Lehmann's bounds on four ¹Σ⁺ levels of BHeH⁶⁺ (line with spacings R and 2R, R = 1 bohr)

Two electrons move in the continuum around fixed nuclei: H, B and He lie on a line in that order, with spacings R and 2R, where R = 1. In atomic units Ĥ = h₁ + h₂ + 1/r₁₂, with h = −∇²/2 − 1/r_H − 5/r_B − 2/r_He. Energies omit the nuclear repulsion, 5/1 + 10/2 + 2/3 ≈ 10.667. The point group is C∞v, of whose rotations about the z axis only multiples of 45° are used to sort the states. In the sector ¹Σ⁺ (totally symmetric), the levels are E₀ ≤ E₁ ≤ …, with each multiplet counted once. Enclose the lowest few together.

Energy bounds are rounded outwards (lower ones and ρ down, upper ones up), and certified gaps are rounded up. Heights above E₀ and their percentages come from the printed bounds.

The states of h below −2.02 are counted by the eigenvalues above 1 of its Birman–Schwinger kernel. Expanding that in 1518 Sturmians, with a bound on the rest, shows that eigenvalue number 19 is at most 0.962, so there are only 18: 8×σ + 4×π + δ. Gaussian orbitals |i⟩ approximate those, and 6×σ + 3×π + δ more allow for correlation. Bounds on their residuals prove h ≥ Σ eᵢ|i⟩⟨i| − 2.02(1 − P), where P projects on all 32. These are the main ones used below, with their radius about the centre of charge, their mean inverse distance from each kind of centre (which shows where they sit) and their e:

orbital | √⟨r²⟩ | ⟨1/r_H⟩ | ⟨1/r_B⟩ | ⟨1/r_He⟩ | e
1σ | 0.513 | 1.00 | 5.00 | 0.50 | −14.503
2σ | 1.22 | 1.29 | 1.20 | 0.69 | −5.490
3σ | 1.38 | 0.90 | 1.11 | 0.95 | −5.200
4σ | 1.5 | 0.49 | 0.92 | 1.53 | −4.326
5σ | 1.9 | 0.87 | 0.75 | 0.49 | −2.948
6σ | 2.5 | 0.71 | 0.69 | 0.32 | −2.596
7σ | 2.2 | 0.51 | 0.57 | 0.72 | −2.408

Without repulsion a configuration has its bare energy, the sum of its e. A state with an electron outside P is only known to lie above −14.503 − 2.02 = −16.523, a ceiling on every bound from these orbitals. Bazley's projection restores part of the repulsion: by Cauchy–Schwarz, 1/r₁₂ is at least the operator that is (Q r₁₂ Q)⁻¹ on a set Q of configurations and 0 elsewhere, so that replacement lowers every level.

Alone in Q, a configuration is lifted by 1/⟨r₁₂⟩, which is less than its true ⟨1/r₁₂⟩, while the others stay at their bare energies. The lowest few are:

sector | configuration | bare | ⟨r₁₂⟩ | bare + 1/⟨r₁₂⟩ | ⟨1/r₁₂⟩
¹Σ⁺ | (1σ)² | −14.503 − 14.503 = −29.006 | 0.4376 | −26.72 | 3.12
¹Σ⁺ | 1σ 2σ | −14.503 − 5.490 = −19.993 | 1.080 | −19.07 | 1.24
¹Σ⁺ | 1σ 3σ | −14.503 − 5.200 = −19.703 | 1.375 | −18.98 | 1.04
¹Σ⁺ | 1σ 4σ | −14.503 − 4.326 = −18.829 | 1.656 | −18.23 | 0.896
¹Σ⁺ | 1σ 5σ | −14.503 − 2.948 = −17.451 | 1.698 | −16.86 | 0.756
¹Σ⁺ | 1σ 6σ | −14.503 − 2.596 = −17.099 | 2.160 | −16.64 | 0.666
¹Σ⁺ | 1σ 7σ | −14.503 − 2.408 = −16.911 | 2.216 | −16.46 | 0.569

That projection supplies a ρ ≤ Eₙ. Take the lowest n Ritz functions ψ of K correlated Gaussians, with upper bounds λ and residuals r = (Ĥ − λ)ψ. If their matrix of (Ĥ − x)(Ĥ − ρ) has k negative eigenvalues, then at least k levels lie between x and ρ, so Eₙ₋ₖ > x. That is Lehmann's bound. Even with half its kinetic energy, h is certified to stay above −30. So with T the electrons' kinetic energy and any s > 0, Ĥ + c ≥ (T + s)/2 for c = 60 + s/2. Dividing the product by Ĥ + c gives a weighted bound, in which (ρ + c)μ takes the place of ‖r‖² when x is near λ, for a certified μ ≥ 2⟨r|(T + s)⁻¹|r⟩. For comparison, "one by one" estimates the gap from applying that to single functions from the top down, each taking as its ρ the better of the result for the level above and Bazley's bound on it.

¹Σ⁺ has 14·15/2 (σ⊗σ) + 7·8/2 (π⊗π) + 2·3/2 (δ⊗δ) = 136 configurations. With Q made from the lowest orbitals:

orbitals | size of Q | E₀ ≥ | E₁ ≥ | E₂ ≥ | E₃ ≥ | E₄ ≥
1 | 1 | −26.721 | −19.993 | −19.703 | −18.829 | −17.451
2 | 3 | −26.717 | −19.703 | −19.066 | −18.829 | −17.451
3 | 6 | −26.669 | −19.135 | −18.835 | −18.829 | −17.451
5 | 7 | −26.664 | −19.135 | −18.831 | −18.829 | −17.451
8 | 13 | −26.635 | −19.110 | −18.829 | −18.085 | −17.451
12 | 25 | −26.621 | −19.095 | −18.789 | −18.083 | −16.911
18 | 47 | −26.609 | −19.092 | −18.787 | −18.045 | −16.841
26 | 79 | −26.549 | −19.075 | −18.727 | −18.029 | −16.800
32 | 136 | −26.269 | −19.060 | −18.662 | −17.932 | −16.784

Take n = 4, ρ = −16.784, s = 20 and c = 70. In brackets is each Ritz value's gap to its weighted lower bound, with both rounded outwards:

K | λ₀ | λ₁ | λ₂ | λ₃ | seconds
8 | −25.562 (26.173) | −18.471 (22.394) | −17.994 (18.205) | −17.285 (13.332) | 0.5
16 | −25.928 (4.106) | −18.887 (8.569) | −18.459 (6.425) | −17.701 (6.666) | 1
32 | −26.018 (0.240) | −19.019 (1.990) | −18.580 (1.614) | −17.861 (1.857) | 2.2
64 | −26.033 (0.025) | −19.040 (0.198) | −18.613 (0.267) | −17.887 (0.470) | 5.4
128 | −26.0348 (0.0030) | −19.045 (0.017) | −18.617 (0.023) | −17.892 (0.045) | 15
256 | −26.03504 (0.00033) | −19.0452 (0.0024) | −18.6174 (0.0027) | −17.8932 (0.0060) | 54

At K = 256, the certified gaps compare with the estimates from the matrix's diagonal alone:

level | ‖r‖²/(ρ − λ) | unweighted gap | μ(ρ + c)/(ρ − λ) | weighted gap | one by one
E₀ | 8.16/9.25104 ≈ 0.88 | 0.95 | 5.54×10⁻⁵·53.216/9.25104 ≈ 0.00032 | 0.00033 | 0.00040
E₁ | 6.80/2.2612 ≈ 3.0 | 5.2 | 9.56×10⁻⁵·53.216/2.2612 ≈ 0.0022 | 0.0024 | 0.012
E₂ | 5.89/1.8334 ≈ 3.2 | 3.4 | 8.86×10⁻⁵·53.216/1.8334 ≈ 0.0026 | 0.0027 | 0.0064
E₃ | 6.86/1.1092 ≈ 6.2 | 3.9 | 0.000123·53.216/1.1092 ≈ 0.0059 | 0.0060 | 0.0059

level | leading configurations (uncertified) | best enclosure | height above E₀
E₀ | (1σ)² 98% | [−26.03537, −26.03504] | —
E₁ | 1σ 2σ 54%, 1σ 3σ 35% | [−19.0476, −19.0452] | [6.98744, 6.99017] (±0.020%)
E₂ | 1σ 3σ 55%, 1σ 2σ 40% | [−18.6201, −18.6174] | [7.41494, 7.41797] (±0.020%)
E₃ | 1σ 4σ 86%, 1σ 3σ 6% | [−17.8992, −17.8932] | [8.13584, 8.14217] (±0.039%)